10 repelling beads joined by 9 springs into a chain of 10

Classical beads a to j move in three dimensions. Each of the springs ab, bc, cd, de, ef, fg, gh, hi, ij has the energy r²/2, and each of the 45 pairs of beads adds 1/r, r being their distance. Springs can cross. Enclose the lowest energy E₀.

Bounds are rounded outwards (lower ones down, upper ones up), and the best c down. Gaps come from the printed bounds.

For any w > 0, 1/r ≥ m(w) − wr²/2 with m = (3/2)w^(1/3), and equality at w = 1/r³. Giving each pair a weight w leaves Σ m(w) plus a quadratic form in the positions, with the matrix Ω = L − L(w), where L is the springs' graph Laplacian and L(w) that of the weights. So Ω ⪰ 0 proves E₀ ≥ Σ m(w).

Equal weights. The degrees are 1, 2, 2, 2, 2, 2, 2, 2, 2, 1, and det(λ − L) = λ(λ − 2)(λ² − 3λ + 1)(λ² − 5λ + 5)(λ⁴ − 8λ³ + 19λ² − 12λ + 1). Its lowest nonzero root, 0.097887, must cover the eigenvalue 10w of L(w), so w = 0.009788 (rounded down) and E₀ ≥ 14.43.

Paths. There are 9, 8, 7, 6, 5, 4, 3, 2, 1 pairs at graph distances D = 1, 2, 3, 4, 5, 6, 7, 8, 9. Try w = c/D³. By Cauchy–Schwarz a pair's r² is at most D times the sum of r² along a shortest path, so it loads each spring there by c/D², shared equally among such paths. The loads, divided by c, are
ef: 1 + 2/4 + 3/9 + 4/16 + 5/25 + 4/36 + 3/49 + 2/64 + 1/81 = 2.4993
de fg: 1 + 2/4 + 3/9 + 4/16 + 4/25 + 4/36 + 3/49 + 2/64 + 1/81 = 2.4593
cd gh: 1 + 2/4 + 3/9 + 3/16 + 3/25 + 3/36 + 3/49 + 2/64 + 1/81 = 2.329
bc hi: 1 + 2/4 + 2/9 + 2/16 + 2/25 + 2/36 + 2/49 + 2/64 + 1/81 = 2.0672
ab ij: 1 + 1/4 + 1/9 + 1/16 + 1/25 + 1/36 + 1/49 + 1/64 + 1/81 = 1.5398
Loads up to 1 keep Ω ⪰ 0, so c ≈ 0.4001. The unrounded c gives m ≈ 1.1053, 0.5527, 0.3684, 0.2763, 0.2211, 0.1842, 0.1579, 0.1382, 0.1228 and E₀ ≥ 21.32. Testing Ω directly allows c = 0.4337, for 21.90.

Free weights. E is convex in the Gram matrix of the beads, so its minimum in 9 dimensions is easy to find, and its unrounded distances give the best w, here rounded down.
pairs | D | r | w | m
ab ij | 1 | 1.132 | 0.689 | 1.3248
bc hi | 1 | 1.274 | 0.484 | 1.1777
cd gh | 1 | 1.331 | 0.423 | 1.1260
de fg | 1 | 1.358 | 0.399 | 1.1043
ef | 1 | 1.366 | 0.392 | 1.0978
ac hj | 2 | 2.406 | 0.0718 | 0.6234
bd gi | 2 | 2.605 | 0.0565 | 0.5756
ce fh | 2 | 2.689 | 0.0514 | 0.5577
df eg | 2 | 2.724 | 0.0494 | 0.5504
ad gj | 3 | 3.737 | 0.0191 | 0.4010
be fi | 3 | 3.963 | 0.016 | 0.3780
cf eh | 3 | 4.055 | 0.0149 | 0.3691
dg | 3 | 4.082 | 0.0147 | 0.3674
ae fj | 4 | 5.095 | 0.00756 | 0.2944
bf ei | 4 | 5.328 | 0.00661 | 0.2815
cg dh | 4 | 5.413 | 0.0063 | 0.2770
af ej | 5 | 6.461 | 0.0037 | 0.2320
bg di | 5 | 6.686 | 0.00334 | 0.2242
ch | 5 | 6.744 | 0.00326 | 0.2224
ag dj | 6 | 7.818 | 0.00209 | 0.1918
bh ci | 6 | 8.017 | 0.00194 | 0.1871
ah cj | 7 | 9.150 | 0.0013 | 0.1637
bi | 7 | 9.291 | 0.00124 | 0.1612
ai bj | 8 | 10.423 | 0.000883 | 0.1439
aj | 9 | 11.555 | 0.000648 | 0.1298
Ω has the diagonal 0.204, 0.74, 0.942, 1.027, 1.059, 1.059, 1.027, 0.942, 0.74, 0.204, and exact elimination finds only the positive pivots 0.204, 0.266, 0.296, 0.304, 0.297, 0.274, 0.231, 0.153, 0.01. So E₀ ≥ 22.345. Weights of 14 digits (<0.01 s) give 22.356410, and with the best of 150 descents in 3D,
22.356410 ≤ E₀ ≤ 22.356411.

Relative to the upper bound, the gap is 35% with equal weights, 4.6% with paths, 2.0% with the best c and under 0.0001% with free weights. The relaxed optimum spans 1 dimension (numerically), with Σx² = 142 along its principal axis. In a ground state the form ½ Σ Ω_ij x_i·x_j of the 14-digit weights can't exceed their gap, 1×10⁻⁶. Past its lowest 2, the eigenvalues of that Ω exceed 0.043, so the squared distances from a line sum to at most 5×10⁻⁵.